Ising model on the hcp lattice, with J₁, J₁′, J₃, W and h

The infinite hcp lattice consists of the integer points (x, y, z) with x − y ≡ 0 mod 3 for even z and x − y ≡ 1 mod 3 for odd z, with metric R² = x² + xy + y² + 2z². Each site has a spin σ = ±1, and H = Σ J σᵢσⱼ + Σ W σᵢσⱼσₖ − Σ h σᵢ, counting each pair once, with couplings labelled by symmetry class. W acts on every image of the right triangle (0,0,0), (1,1,0), (0,2,1) (12 per site).

class | R² | example | pairs per site
1 | 3 | (0,0,0) to (1,1,0), Δz = 0 | 3
1′ | 3 | (0,0,0) to (1,0,1), Δz = ±1 | 3
3 | 8 | (0,0,0) to (0,0,2) | 1

Bound the ground-state energy per site, E₀, for (J₁, J₁′, J₃, W, h) = (8, −9, 2, −1, 2), (6, −3, −2, 1, 1), (4, 2, −2, 1, 42), (20, 4, −11, 8, 2) and (6, −1, −2, 2, 42).

With spatial averages M = ⟨σ⟩, C = ⟨σᵢσⱼ⟩ and T = ⟨σᵢσⱼσₖ⟩, the energy per site is E = 3J₁C₁ + 3J₁′C₁′ + J₃C₃ + 12WT − hM. An inequality that holds in every state of a small cluster can be averaged over all the cluster's symmetry images. That makes it a linear constraint on these moments in any configuration, periodic or not. Below, a, b, c, … are the values on a cluster's sites, in order, and brackets give the classes of their pairs. Each step adds a constraint that the last optimum violates, and minimizes E again. The steps were picked from a wider search, with the final certificate known.

For (8, −9, 2, −1, 2), E = −2M + 24C₁ − 27C₁′ + 2C₃ − 12T. Term by term, E ≥ −67 at the moments (M, C₁, C₁′, C₃, T) = (1, −1, 1, −1, 1).
On the pair a (0,0,0), b (0,0,2) [in class 3], L₁ = ⟨(1−a)(1−b)⟩ = 1 − 2M + C₃ ≥ 0. It was −2 at the last optimum; now linear programming gives E ≥ −65 at (0, −1, 1, −1, 1).
On the equilateral triangle a (0,0,0), b (1,1,0), c (1,0,1) [ab in class 1; ac, bc in 1′], ⟨(a+b−c)²⟩ = 3 + 2C₁ − 4C₁′ ≥ 1, as the sum is odd, so L₂ = 1 + C₁ − 2C₁′ ≥ 0. It was −2; now E ≥ −38 at (0, −1, 0, −1, 1).
On (0,0,0), (1,1,0), (−1,2,0) [all pairs in class 1], (a+b+c)² ≥ 1 gives L₃ = 1 + 3C₁ ≥ 0. It was −2; now E ≥ −31 at (0, −1/3, 1/3, −1, 1).
On (0,0,0), (1,0,1), (0,0,2) [ab, bc in 1′; ac in 3], (a−b+c)² ≥ 1 gives L₄ = 1 − 2C₁′ + C₃ ≥ 0. It was −2/3; now E ≥ −91/3 at (1/3, −1/3, 1/3, −1/3, 1).
On the tetrahedron a (0,0,0), b (1,1,0), c (−1,2,0), d (1,0,1), add these lines, whose means follow the arrows:
  −(a + b) → −2M
  2ab + ac + bc → 4C₁
  −(ad + bd) → −2C₁′
  −(acd + bcd) → −2T
Over 2⁴ states the least sum is −2, so L₅ = 1 − M + 2C₁ − C₁′ − T ≥ 0. It was −4/3; now E ≥ −83/3 at (−1, −1/3, 1/3, −1/3, 1).
On (0,0,0), (1,1,0), (0,2,1) [bc in class 1′; abc in T], ⟨(1+a)(1−b)(1+c) + (1+a)(1+b)(1−c)⟩ = 2 + 2M − 2C₁′ − 2T, so L₆ = 1 + M − C₁′ − T ≥ 0. It was −4/3; now E ≥ −21 at (−1/3, −1/3, 1/3, −1/3, 1/3).
On the regular tetrahedron a (2,−1,0), b (0,0,0), c (1,1,0), d (1,0,1) [ab, ac, bc in 1; ad, bd, cd in 1′], ⟨(a+b+c−d+1)²⟩ = 5 + 4M + 6C₁ − 6C₁′ ≥ 1, so L₇ = 2 + 2M + 3C₁ − 3C₁′ ≥ 0. It was −2/3; now E ≥ −141/7 at (−1/7, −1/7, 3/7, −1/7, 3/7).
On the triangular bipyramid a (1,0,−1), b (2,−1,0), c (0,0,0), d (1,1,0), e (1,0,1) [bc, bd, cd in 1; ab, ac, ad, be, ce, de in 1′; ae in 3], ⟨(b+c+d−a−e)²⟩ = 5 + 6C₁ − 12C₁′ + 2C₃ ≥ 1, so L₈ = 2 + 3C₁ − 6C₁′ + C₃ ≥ 0. It was −8/7; now E ≥ −125/7 at (−1/7, −1/7, 3/7, 1, 3/7).
The certificate is E + 125/7 = (54/7)L₅ + (30/7)L₆ + (5/7)L₇ + (15/7)L₈ + (1/7)(1 − C₃), in which no term is negative. From above, a search of periodic cells suggests σ = +1 only where 2x − 4y + 7z ≡ 0, 1, 2, 3, 6, 11 mod 14 (14-site cell). Per cell 24 of 42, 12 of 42 and 0 of 14 pairs are antiparallel, which matches the optimum, so E₀ = −125/7.
Relative to the ordering energy (a uniformly random configuration’s energy minus this one’s), 125/7, the gap went 275%, 264%, 113%, 74%, 70%, 55%, 18%, 13%, 0, and dropping one constraint reopens it to 62% (L₅), 21% (L₆), 2.7% (L₇) or 13% (L₈). The simpler choice of σ = +1 everywhere has moments (1, 1, 1, 1, 1), so the certificate's nonzero term is L₇ = 4, and it lies (5/7)·4 = 20/7 above the lower bound.

For (6, −3, −2, 1, 1), E = −M + 18C₁ − 9C₁′ − 2C₃ + 12T. With L₁ to L₈, E ≥ −24 at (1, −1/3, 1/3, 1, −1).
On (0,0,0), (1,1,0) [in class 1], L₉ = ⟨(1−a)(1−b)⟩ = 1 − 2M + C₁ ≥ 0. It was −4/3; now E ≥ −70/3 at (1/3, −1/3, 1/3, 1, −1).
On the sites of L₆, ⟨(1−a)(1−b)(1+c) + (1−a)(1+b)(1−c)⟩ = 2 − 2M − 2C₁′ + 2T, so L₁₀ = 1 − M − C₁′ + T ≥ 0. It was −2/3; now E ≥ −108/5 at (−1/5, −1/3, 1/5, 1, −1).
On (0,0,0), (1,1,0), (0,2,1) [ab in class 1; abc in T], ⟨(1−a)(1−b)(1+c) + (1+a)(1+b)(1+c)⟩ = 2 + 2M + 2C₁ + 2T, so L₁₁ = 1 + M + C₁ + T ≥ 0. It was −8/15; now E ≥ −19 at (0, −1/3, 1/3, 1, −2/3).
On the square a (0,0,0), b (1,1,0), c (−1,1,1), d (0,2,1), add:
  ab + cd → 2C₁
  abc + abd + acd + bcd → 4T
Over 2⁴ states the least sum is −2, so L₁₂ = 1 + C₁ + 2T ≥ 0. It was −2/3; now E ≥ −46/3 at (1/3, −1/3, 1/3, 1, −1/3).
On a (2,−1,0), b (0,0,0), c (3,0,0), d (1,1,0), e (1,0,1), add:
  2e − (a + d) − 2b → −2M
  2(ab + ad + bd) + ac + cd → 8C₁
  −(ae + de) − 2be → −4C₁′
  ace + cde → 2T
Over 2⁵ states the least sum is −4, so L₁₃ = 2 − M + 4C₁ − 2C₁′ + T ≥ 0. It was −2/3; now E ≥ −184/13 at (−1/13, −3/13, 5/13, 1, −5/13).
On the sites of L₅, add:
  a + b → 2M
  2ab + ac + bc → 4C₁
  −(ad + bd) → −2C₁′
  acd + bcd → 2T
Over 2⁴ states the least sum is −2, so L₁₄ = 1 + M + 2C₁ − C₁′ + T ≥ 0. It was −4/13; now E ≥ −96/7 at (1/7, −1/7, 3/7, 1, −3/7).
The certificate is E + 96/7 = (19/14)L₂ + (57/14)L₁₂ + (17/7)L₁₃ + (10/7)L₁₄ + 2(1 − C₃). Take σ = −1 only where 2x − 4y + 7z ≡ 0, 1, 2, 3, 6, 11 mod 14 (14-site cell). Per cell 24 of 42, 12 of 42 and 0 of 14 pairs are antiparallel, which matches the optimum, so E₀ = −96/7.
Relative to the ordering energy, 96/7, the gap went 75%, 70%, 58%, 39%, 12%, 3.2%, 0, and dropping one constraint reopens it to 26% (L₁₂), 12% (L₁₃) or 3.2% (L₁₄). Dropping just L₂ costs nothing. As C₁ = −1/7 − (3/7)L₂ − (2/7)L₁₂ + (2/7)L₁₃ + (2/7)L₁₄, any configuration within ε of E₀ has −1/7 − (6/19)ε ≤ C₁ ≤ −1/7 + (1/5)ε.

For (4, 2, −2, 1, 42), E = −42M + 12C₁ + 6C₁′ − 2C₃ + 12T. With L₁ to L₁₄, E ≥ −50 at (1, 1, −1, 1, −1).
On (0,0,0), (1,0,1) [in class 1′], L₁₅ = ⟨(1−a)(1−b)⟩ = 1 − 2M + C₁′ ≥ 0. It was −2; now E ≥ −29 at (1/2, 0, 0, 1, −1/2).
On a (0,0,0), b (1,1,0), c (−1,2,0), d (1,0,1), e (0,2,1), add:
  −(a + c + d + e) → −4M
  2(abe + bcd) + acd + ace + ade + cde → 8T
Over 2⁵ states the least sum is −4, so L₁₆ = 1 − M + 2T ≥ 0. It was −1/2; now E ≥ −26 at (3/5, 1/5, 1/5, 1, −1/5).
On the regular octahedron a (0,0,0), b (1,1,0), c (−1,2,0), d (1,0,1), e (−1,1,1), f (0,2,1), add:
  −6(a + b + c + d + e + f) → −36M
  2(ab + ac + bc + de + df + ef) → 12C₁
  2(ad + ae + bd + bf + ce + cf) → 12C₁′
  abe + abf + acd + acf + adf + aef + bcd + bce + bde + bef + cde + cdf → 12T
Over 2⁶ states the least sum is −16, so L₁₇ = 4 − 9M + 3C₁ + 3C₁′ + 3T ≥ 0. It was −4/5; now E ≥ −24 at (2/3, 1/3, 1/3, 1, 0).
The certificate is E + 24 = (9/2)L₉ + (9/2)L₁₀ + 3L₁₅ + (5/2)L₁₇ + 2(1 − C₃). Take σ = −1 only where 2x + 3z ≡ 0 mod 6 (6-site cell). Per cell 6 of 18, 6 of 18 and 0 of 6 pairs are antiparallel, which matches the optimum, so E₀ = −24.
Relative to the ordering energy, 24, the gap went 108%, 21%, 8.3%, 0, and dropping one constraint reopens it to 5.0% (L₉), 8.3% (L₁₀), 8.3% (L₁₅) or 8.3% (L₁₇). For general couplings the multipliers are (6J₁ − 6J₁′ − 36W + h)/4 on L₉, (12W + h − 6J₁ − 6J₁′)/4 on L₁₀, (h − 6J₁ − 12W)/2 on L₁₅, (6J₁ + 6J₁′ + 36W − h)/12 on L₁₇ and −J₃ on (1 − C₃). Varying h alone, the proof holds for 36 ≤ h ≤ 72. Below 36 the structure is beaten by σ = −1 only at (0,0,0), (1,0,1), with periods (0,0,2), (2,2,0), (−2,4,0) (8-site cell), with moments (1/2, 0, 1/3, 1, −1/6). Above 72 it is beaten by σ = +1 everywhere, with moments (1, 1, 1, 1, 1).

For (20, 4, −11, 8, 2), E = −2M + 60C₁ + 12C₁′ − 11C₃ + 96T. With L₁ to L₁₇, E ≥ −673/9 at (−1/9, −1/3, −1, 1, −1/3).
On the sites of L₂, (a+b+c)² ≥ 1 gives L₁₈ = 1 + C₁ + 2C₁′ ≥ 0. It was −4/3; now E ≥ −605/9 at (1/9, −1/3, −1/3, 1, −1/3).
On the sites of L₁₆, add:
  −(d + e) − 2b → −4M
  2de + ab + bc → 4C₁
  ad + bd + be + ce → 4C₁′
  4(acd + ace) + 3(abe + ade + bcd + cde) → 20T
Over 2⁵ states the least sum is −8, so L₁₉ = 2 − M + C₁ + C₁′ + 5T ≥ 0. It was −4/9; now E ≥ −199/3 at (−1/3, −1/3, −1/3, 1, −1/3).
On a (1,−2,0), b (2,−1,0), c (0,0,0), d (3,0,0), e (1,1,0), f (−1,2,0), g (1,0,1), add:
  2g → 2M
  2(bc + be + ce) + ab + ac + bd + cf + de + ef → 12C₁
  abg + acg + bdg + cfg + deg + efg → 6T
Over 2⁷ states the least sum is −4, so L₂₀ = 2 + M + 6C₁ + 3T ≥ 0. It was −4/3; now E ≥ −58 at (−1/2, 0, 0, 1, −1/2).
The certificate is E + 58 = (15/4)L₁₁ + (9/4)L₁₄ + (57/4)L₁₉ + (25/4)L₂₀ + 11(1 − C₃). Take σ = +1 only at (0,0,0), (0,2,1), with periods (0,0,2), (2,2,0), (−2,4,0) (8-site cell, D0₁₉ order). Per cell 12 of 24, 12 of 24 and 0 of 8 pairs are antiparallel, which matches the optimum, so E₀ = −58.
Relative to the ordering energy, 58, the gap went 29%, 16%, 14%, 0, and dropping one constraint reopens it to 2.9% (L₁₁), 14% (L₁₉) or 14% (L₂₀). Dropping just L₁₄ costs nothing. For general couplings the multipliers are (18J₁′ + 12W − 6J₁ − 9h)/8 on L₁₁, (20W + h − 2J₁ − 26J₁′)/8 on L₁₄, (20W + h − 2J₁ − 2J₁′)/8 on L₁₉, (6J₁ + 6J₁′ − 12W + h)/8 on L₂₀ and −J₃ on (1 − C₃). Varying h alone, the proof holds for −16 ≤ h ≤ 16/3. Above 16/3 the structure is beaten by σ = −1 only where 2x − 4y + 7z ≡ 0, 1, 2, 3, 6, 11 mod 14 (14-site cell), with moments (1/7, −1/7, 3/7, 1, −3/7).

For (6, −1, −2, 2, 42), E = −42M + 18C₁ − 3C₁′ − 2C₃ + 24T. With L₁ to L₂₀, E ≥ −741/25 at (29/75, −13/75, 23/75, 1, −23/75).
On the sites of L₇, ⟨(a+b+c−d−1)²⟩ = 5 − 4M + 6C₁ − 6C₁′ ≥ 1, so L₂₁ = 2 − 2M + 3C₁ − 3C₁′ ≥ 0. It was −16/75; now E ≥ −29 at (7/17, −5/51, 5/17, 1, −5/17).
On a (0,0,0), b (1,1,0), c (−1,2,0), d (2,2,0), e (0,3,0), f (1,0,1), g (−1,1,1), k (2,1,1), l (0,2,1), m (1,3,1), add:
  −(c + e + f + k) − 2(a + d + g + m) − 4(b + l) → −20M
  2(ce + fk) + ab + bd + gl + lm → 8C₁
  −(af + bf + bk + cg + cl + dk + el + em) → −8C₁′
  2(afl + bcg + bem + dkl) + abg + acf + acl + agl + bdm + bfg + bkm + cfg + dek + del + dlm + ekm → 20T
Over 2¹⁰ states the least sum is −16, so L₂₂ = 4 − 5M + 2C₁ − 2C₁′ + 5T ≥ 0. It was −16/51; now E ≥ −28 at (1/2, 0, 1/3, 1, −1/6).
The certificate is E + 28 = (3/8)L₁₀ + (41/16)L₁₇ + (21/16)L₂₁ + (51/16)L₂₂ + 2(1 − C₃). Take σ = −1 only at (0,0,0), (1,0,1), with periods (0,0,2), (2,2,0), (−2,4,0) (8-site cell). Per cell 12 of 24, 8 of 24 and 0 of 8 pairs are antiparallel, which matches the optimum, so E₀ = −28.
Relative to the ordering energy, 28, the gap went 5.9%, 3.6%, 0, and dropping one constraint reopens it to 6.1% (L₁₇), 0.97% (L₂₁) or 3.6% (L₂₂). Dropping just L₁₀ costs nothing. As C₁ = −(11/8)L₁₀ − (1/16)L₁₇ + (3/16)L₂₁ + (5/16)L₂₂, any configuration within ε of E₀ has −(11/3)ε ≤ C₁ ≤ (1/7)ε.

The searches whose results were kept took 2 s.